Does a stack of four dielectric layers reflect at every angle up to 90°?

An infinite stack of period 1 has thicknesses d = 0.1, 0.5, 0.1 and 0.3 and permittivities ε = 8, 10, 20 and 5. Let ν be the period over the vacuum wavelength, and λ = (2πν)². Light that has angle θ in vacuum obeys −(p u′)′ = λ w u, with p = 1 and w = ε − sin²θ for TE waves, or p = 1/ε and w = 1 − sin²θ/ε for TM waves. The first gap runs from ν₁ to ν₂. Is any frequency in it for both polarizations and all θ ≤ 90°?

Bounds are rounded outwards (lower ones down, upper ones up). Percentages come from the printed numbers.

As θ grows w falls, so by min–max every edge rises, and only ν₂ at 0° and ν₁ at 90° matter. At 0° the two polarizations have the same bands, so start there with TE. The edges are the two lowest antiperiodic eigenvalues λⱼ = 1/xⱼ, and by Hadamard's theorem the period's transfer matrix has (2 + tr T)/4 = Π(1 − λxⱼ). A layer with r = d/p, m = wd and φ² = λrm multiplies (u, pu′) by [[cos φ, r sin φ/φ], [−λm sin φ/φ, cos φ]]. The running product T is a power series with exact rational coefficients, shown here cut short and rounded:

through layer | r | m | T₁₁ | T₁₂ | T₂₁ | T₂₂
1 | 0.1 | 0.8 | 1 − 0.04λ + 0.00026667λ² | 0.1 − 0.0013333λ | −0.8λ + 0.010667λ² | 1 − 0.04λ + 0.00026667λ²
2 | 0.5 | 5 | 1 − 1.69λ + 0.48268λ² | 0.6 − 0.35467λ | −5.8λ + 3.294λ² | 1 − 1.79λ + 0.52568λ²
3 | 0.1 | 2 | 1 − 2.37λ + 1.0021λ² | 0.7 − 0.597λ | −7.8λ + 7.3207λ² | 1 − 3.09λ + 1.4557λ²
4 | 0.3 | 1.5 | 1 − 4.935λ + 3.9155λ² | 1 − 1.704λ | −9.3λ + 12.743λ² | 1 − 4.365λ + 3.1336λ²

The full, unrounded product has
(2 + tr T)/4 ≈ 1 − 2.325 λ + 1.762273 λ² − 0.5269995 λ³ + 0.08398600 λ⁴ − 0.008310681 λ⁵ + …

The xⱼ are the Green's operator's eigenvalues, all positive, and Newton's identities give its traces sₙ = Σ xⱼⁿ:
s₁ = Σr Σm/4 = 1×9.3/4 = 2.325
s₂ ≈ 2.325 s₁ − 1.762273 × 2 ≈ 1.881079
s₃ ≈ 2.325 s₂ − 1.762273 s₁ + 0.5269995 × 3 ≈ 1.857222
s₄ ≈ 2.325 s₃ − 1.762273 s₂ + 0.5269995 s₁ − 0.08398600 × 4 ≈ 1.892396
s₅ ≈ 2.325 s₄ − 1.762273 s₃ + 0.5269995 s₂ − 0.08398600 s₁ + 0.008310681 × 5 ≈ 1.964502

Since x₁ ≤ s₁, ν₁ ≥ 0.104 (Lyapunov, Krein). The ratio sₙ/sₙ₋₁ bounds x₁ from below, being a weighted mean of the xⱼ. Likewise the roots of (s₃ − xs₂)(s₅ − xs₄) = (s₄ − xs₃)² are Ritz values, and bound x₁ and x₂ from below. From these s₂ to s₅, x² − 1.63646x + 0.609686 ≈ 0, so x₁ ≥ 1.0627 and x₂ ≥ 0.573. Each leaves less of s₅ for the other: x₁⁵ + x₂⁵ ≤ s₅, with x₂ ≤ x₁, gives x₁ ≤ 1.1374 and x₂ ≤ 0.906. The exact traces confirm all four. Without rounding, in terms of ν = 1/(2π√x), and ending at other traces, against a true gap of about 0.02658 (uncertified, from the roots of 2 + tr T):

last trace | ν₁ | ν₂ | share of the gap proved
1 | ≥ 0.104 | ≥ 0.147 | none
2 | [0.135, 0.177] | ≥ 0.161 | none
3 | [0.143, 0.161] | ≥ 0.162 | 3.76%
4 | [0.146, 0.158] | [0.163, 0.428] | 18.8%
5 | [0.1492, 0.1544] | [0.167, 0.211] | 47.4%
6 | [0.15109, 0.15200] | [0.1744, 0.1818] | 84.3%
7 | [0.151442, 0.151535] | [0.1774, 0.1786] | 97.3%
8 | [0.1514782, 0.1514871] | [0.17798, 0.17813] | 99.7%
9 | [0.1514817, 0.1514826] | [0.178052, 0.178071] | 99.96%

For TM at 90°:

through layer | r | m | T₁₁ | T₁₂ | T₂₁ | T₂₂
1 | 0.8 | 0.0875 | 1 − 0.035λ + 0.00020417λ² | 0.8 − 0.0093333λ | −0.0875λ + 0.0010208λ² | 1 − 0.035λ + 0.00020417λ²
2 | 5 | 0.45 | 1 − 1.5975λ + 0.41968λ² | 5.8 − 2.9593λ | −0.5375λ + 0.28396λ² | 1 − 1.52λ + 0.38972λ²
3 | 2 | 0.095 | 1 − 2.7675λ + 1.1749λ² | 7.8 − 6.6137λ | −0.6325λ + 0.48979λ² | 1 − 2.166λ + 0.83421λ²
4 | 1.5 | 0.24 | 1 − 3.8963λ + 2.4701λ² | 9.3 − 11.357λ | −0.8725λ + 1.2822λ² | 1 − 4.218λ + 2.9291λ²

The full, unrounded product has
(2 + tr T)/4 ≈ 1 − 2.0285625 λ + 1.3497892 λ² − 0.35537954 λ³ + 0.049912687 λ⁴ − 0.0043544744 λ⁵ + …

s₁ = Σr Σm/4 = 9.3×0.8725/4 = 2.0285625
s₂ ≈ 2.0285625 s₁ − 1.3497892 × 2 ≈ 1.4154874
s₃ ≈ 2.0285625 s₂ − 1.3497892 s₁ + 0.35537954 × 3 ≈ 1.1994115
s₄ ≈ 2.0285625 s₃ − 1.3497892 s₂ + 0.35537954 s₁ − 0.049912687 × 4 ≈ 1.0437304
s₅ ≈ 2.0285625 s₄ − 1.3497892 s₃ + 0.35537954 s₂ − 0.049912687 s₁ + 0.0043544744 × 5 ≈ 0.92187629

From these s₂ to s₅, x² − 1.367088x + 0.4210355 ≈ 0, so x₁ ≥ 0.89847 and x₂ ≥ 0.468. Then x₁ ≤ 0.97903 and x₂ ≤ 0.805. The exact traces confirm all four. Without rounding, in terms of ν = 1/(2π√x), and ending at other traces, against a true gap of about 0.02383:

last trace | ν₁ | ν₂ | share of the gap proved
1 | ≥ 0.111 | ≥ 0.158 | none
2 | [0.145, 0.191] | ≥ 0.173 | none
3 | [0.154, 0.173] | ≥ 0.173 | none
4 | [0.158, 0.171] | [0.175, 0.495] | 16.8%
5 | [0.1608, 0.1680] | [0.177, 0.233] | 37.8%
6 | [0.1634, 0.1651] | [0.1838, 0.1931] | 78.5%
7 | [0.16410, 0.16428] | [0.1872, 0.1887] | 96.2%
8 | [0.164171, 0.164189] | [0.18791, 0.18809] | 99.5%
9 | [0.1641780, 0.1641798] | [0.187995, 0.188019] | 99.9%

So ν₁ at 90° lies in [0.1641780, 0.1641798] for TM, and nine traces likewise put it in [0.15890, 0.15891] for TE, against [0.178052, 0.178071] for ν₂ at 0°. Hence 0.1641798 < ν < 0.178052 is in the gap throughout, which is 52% of the gap proved at 0°.